Completing the square for He₂H₆⁹⁺ as a bicapped trigonal antiprism

Nuclei 1–3 (charge 1) are at height z = 0.3, 0.3 from the z axis, at azimuths 0°, 120° and 240°; nuclei 4–6 (charge 1) are at height z = −0.3, 0.3 from the z axis, at azimuths 60°, 180° and 300°; nucleus 7 (charge 2) is at (0,0,0.8); nucleus 8 (charge 2) is at (0,0,−0.8). They are held fixed. An electron in ℝ³, at distances r₁, …, r₈ from them, has H = −½Δ − 1/r₁ − … − 1/r₆ − 2/r₇ − 2/r₈ in atomic units. We bound its ground energy E from below by an inequality that holds point by point.

Bounds are rounded outwards (lower ones down, upper ones up). Gaps, and the percentages of them closed, come from the printed numbers.

For any real vector field F, ‖∇ψ + Fψ‖² ≥ 0 shows that E is at least the infimum of W = V + ½div F − ½|F|², V being H's potential. With unit vectors uᵢ pointing away from the nuclei, div uᵢ = 2/rᵢ. So F = u₁ + u₂ + u₃ + u₄ + u₅ + u₆ + 2u₇ + 2u₈ cancels V exactly, but reaches |F| = 10 far away and proves only E ≥ −50.

The point group D₃d makes the sites within {1–6} and {7,8} equivalent. The distances are
site | to 1 | to 2 | to 3 | to 4 | to 5 | to 6 | to 7 | to 8
1 | 0 | 0.520 | 0.520 | 0.671 | 0.849 | 0.671 | 0.583 | 1.14
7 | 0.583 | 0.583 | 0.583 | 1.14 | 1.14 | 1.14 | 0 | 1.6

Keep those cusps but let F = Σ fᵢuᵢ weaken with tᵢ = rᵢ/(rᵢ + 0.6). Then V + ½div F = Σ [(fᵢ − Zᵢ)/rᵢ + ½uᵢ·∇fᵢ], Zᵢ being the charges. Tuning the coefficients, and then searching among round ones nearby, gives
f₁ = 1 − 2.8t₁ − 1.8t₁² + 0.7t₁(t₂+t₃) + 0.3t₁(t₄+t₆) + 1.2t₁t₅ + 2.2t₁t₇ + 0.2t₁t₈,
f₇ = 2 + 0.2t₇ − 4t₇² − 0.5t₇(t₁+t₂+t₃) − 0.3t₇(t₄+t₅+t₆) + 0.6t₇t₈,
and the others by symmetry. Far away every t is 1, so Σ fᵢ = 6×2 + 2×(−3.6) = 4.8 and W = −11.52. At some nearer points, in floating point, with W from the two rounded columns before it:
point | all tᵢ | all fᵢ | V + ½div F | ½F² | W
centroid | 0.41 0.41 0.41 0.41 0.41 0.41 0.57 0.57 | 0.65 0.65 0.65 0.65 0.65 0.65 0.44 0.44 | −13.571 | 0.000 | −13.571
midway 1–2 | 0.30 0.30 0.43 0.51 0.55 0.55 0.47 0.65 | 0.79 0.79 0.55 0.63 0.49 0.49 0.95 −0.09 | −12.656 | 0.650 | −13.306
midway 1–7 | 0.33 0.44 0.44 0.60 0.62 0.60 0.33 0.69 | 0.73 0.51 0.51 0.60 0.49 0.60 1.40 −0.53 | −11.694 | 1.203 | −12.897
midway 1–4 | 0.36 0.45 0.51 0.36 0.51 0.45 0.58 0.58 | 0.81 0.64 0.48 0.81 0.48 0.64 0.34 0.34 | −11.811 | 1.411 | −13.222
midway 1–8 | 0.49 0.53 0.53 0.31 0.43 0.31 0.64 0.49 | 0.64 0.49 0.49 0.79 0.55 0.79 −0.01 0.85 | −12.810 | 0.567 | −13.377
At a nucleus W stays finite, but can depend on the direction of approach: −12.36 ± 0.92 at 1 and −12.89 ± 0.51 at 7. The lowest value that a search finds is −13.625, at the distances 0.16, 0.66, 0.66, 0.74, 0.98, 0.74, 0.66, 1.2 from the nuclei. Points prove nothing between them, so interval arithmetic covers space, up to symmetry, with about 60000 boxes, and proves W ≥ −13.63 in all of them and beyond. Hence E ≥ −13.63.

W is concave in the coefficients, so tuning them is a convex problem. The proved floors below come from unrounded coefficients, tuned with a penalty on their size and a margin far away to spare boxes; the last column is the optimum without those, on sample points and uncertified. If ten million boxes give no proof, the penalty is raised, and the table counts only the last try. Gaps are measured from the top of −13.2347 ≤ E ≤ −13.2317, which 17 Sturmian shells give in 2.3 s.
terms in fᵢ | coefficients | E ≥ | gap/(−E) | boxes | time | optimum
tᵢ | 2 | −17.2 | 30% | 3000 | 1.2 s | −17.1
up to tᵢ² | 4 | −16.1 | 22% | 4000 | 0.5 s | −16.0
up to tᵢ⁴ | 8 | −14.5 | 9.6% | 2000000 | 7.7 s | −14.3
up to tᵢ², tᵢtⱼ | 12 | −13.43 | 1.5% | 3000000 | 33 s | −13.40
up to tᵢ³, tᵢtⱼ | 14 | −13.331 | 0.75% | 3000000 | 44 s | −13.327
up to tᵢ⁴, tᵢtⱼ, tᵢ²tⱼ, tᵢtⱼ² | 32 | −13.271 | 0.30% | 7000000 | 85 s | −13.246

From the optimum −16.0, two more powers of tᵢ close 61% of the gap, and the products tᵢtⱼ instead close 94%. Leaving out one product and its symmetric partners lowers the optimum −13.40 to −13.60 for t₁t₇ (0.583 apart), −13.52 for t₁t₄ (0.671 apart), −13.50 for t₁t₈ (1.14 apart) and −13.45 for t₇t₈ (1.6 apart), but widens the fourth row's optimal gap by under a fifth for t₁t₂ (0.520 apart) or t₁t₅ (0.849 apart).